Rydberg blockade on a 16-site patch of the honeycomb lattice, at detuning Δ = 0

16 atoms sit on a triangular grid of spacing 1 (dots are empty):
 1   2   .   3   4
   .   5   6   .   7
 .   .   .   8   9
   .  10  11   .  12
13  14   .  15  16
A radius of 1.9 blockades 40 pairs. No such pair may be doubly excited. In units of half the Rabi frequency, H = −Σ σˣᵢ − Δk on the allowed configurations, where k counts excited atoms and Δ = 0. Bound the lowest energy E₀.

Bounds, including those on Hψ/ψ, ⟨k⟩ and the cliques' levels, are rounded outwards (lower ones down, upper ones up). Widths come from the printed bounds.

Keeping the blockade only inside the cliques {1,2,5}, {3,4,6}, {7,8,9,12}, {10,13,14}, {11,15,16} enlarges the space, which can only lower the energy. Each clique is then a superatom whose drive grows as √size, with lowest level −√4 = −2 and −√3 > −1.733, so E₀ ≥ −2 − 4×1.733 = −8.932.

Off-diagonal elements are ≤ 0, so E₀ ≥ min Hψ/ψ for any ψ > 0 (Barta). The N(k) configurations with k excitations leave at most F(k) atoms free to be excited. Take ψ = 0.55ᵏ. Then Hψ/ψ (last column) is lowest for an excited set that leaves the most free:
k | N | such a set | its free atoms | F | −k/0.55 − 0.55F ≥
0 | 1 | {} | {1…16} | 16 | −8.8
1 | 16 | {1} | {3,4,6…16} | 13 | −8.97
2 | 80 | {1,13} | {3,4,6,7,8,9,11,12,15,16} | 10 | −9.14
3 | 158 | {1,3,13} | {9,11,12,15,16} | 5 | −8.21
4 | 116 | {1,6,7,16} | {10,13,14} | 3 | −8.93
5 | 18 | {1,3,9,13,15} | {} | 0 | −9.1
So this ψ gives E₀ ≥ −9.14. From above, ψ = 0.5ᵏ weights the rows by N×0.25ᵏ ≈ 1, 4, 5, 2.47, 0.453, 0.0176. The unrounded weights give ⟨k⟩ ≥ 1.801, so E₀ ≤ −(2/0.5)⟨k⟩ ≤ −7.20.

Now let ψ be any function of k. Barta gives E₀ ≥ −8.78 if every ratio r(k) = ψ(k+1)/ψ(k) has F(k)r(k) ≤ 8.78 − k/r(k−1). Rounding each down:
  r(0) = 8.78/16 → 0.5487
  r(1) = (8.78 − 1/0.5487)/13 → 0.5351
  r(2) = (8.78 − 2/0.5351)/10 → 0.5042
  r(3) = (8.78 − 3/0.5042)/5 → 0.5659
  r(4) = (8.78 − 4/0.5659)/3 → 0.5705
and finally 8.78 − 5/0.5705 ≈ 0.016 ≥ 0. This is a tridiagonal eigenproblem with squared off-diagonals (k+1)F(k) = 16, 26, 30, 20, 15. Rayleigh's upper bound replaces F(k) by its mean (k+1)N(k+1)/N(k), giving 16, 2²×80/16 ≈ 20.0, 3²×158/80 ≈ 17.8, 4²×116/158 ≈ 11.7, 5²×18/116 ≈ 3.88.

Or each excited atom brings its own factor:
atoms | neighbours | factor | true occupation ≈
1, 13 | 1: {2,5} | 0.61 | 0.25
2, 14 | 2: {1,5,6} | 0.61 | 0.16
4, 16 | 4: {3,6,7,9} | 0.65 | 0.16
3, 15 | 3: {4…8} | 0.54 | 0.12
7, 12 | 7: {3,4,8,9,12} | 0.53 | 0.11
5, 10 | 5: {1,2,3,6,8,10} | 0.51 | 0.06
6, 11 | 6: {2,3,4,5,8,9,11} | 0.53 | 0.07
9 | 9: {4,6,7,8,11,12,16} | 0.52 | 0.06
8 | 8: {3,5,6,7,9,10,11,12,15} | 0.4 | 0.05
Of the 389 configurations, none is worse than the first of these three:
  {4,5,11,12,13} excited, none free: −1/0.65 − 1/0.51 − 2/0.53 − 1/0.61 ≥ −8.913
  {2,3,9,14,15} excited, none free: −2/0.61 − 2/0.54 − 1/0.52 ≥ −8.906
  {2,3,9,13,15} excited, none free: −2/0.61 − 2/0.54 − 1/0.52 ≥ −8.906
So E₀ ≥ −8.913, against −9.14 with one factor.

Barta's and Rayleigh's bounds, each optimized separately, with parameters counted after symmetry and widths relative to the 7.3954 that driving provably gains:
  ψ(k), from the two tridiagonal eigenvalues (5 parameters): [−8.7792, −7.2310], 21%
  a factor per excited atom (9 parameters): [−8.8905, −7.3553], 21%
  × a function of k (13 parameters): [−8.2292, −7.3638], 12%
  × a factor per free atom (21 parameters): [−7.5219, −7.3935], 1.7%
  × pair factors at distance 2 in the blockade graph (43 parameters, 0.2 s): [−7.4615, −7.3942], 0.91%
  eigenvector (all 389 configurations): [−7.3955, −7.3954]

Eigenvectors also give E₀ ≥ −6.923 at Δ = −0.25 and −7.9117 at 0.25. By concavity in Δ, the ground state's ⟨k⟩ lies between 4(7.3954 − 6.923) = 1.8896 and 4(7.9117 − 7.3954) = 2.0652.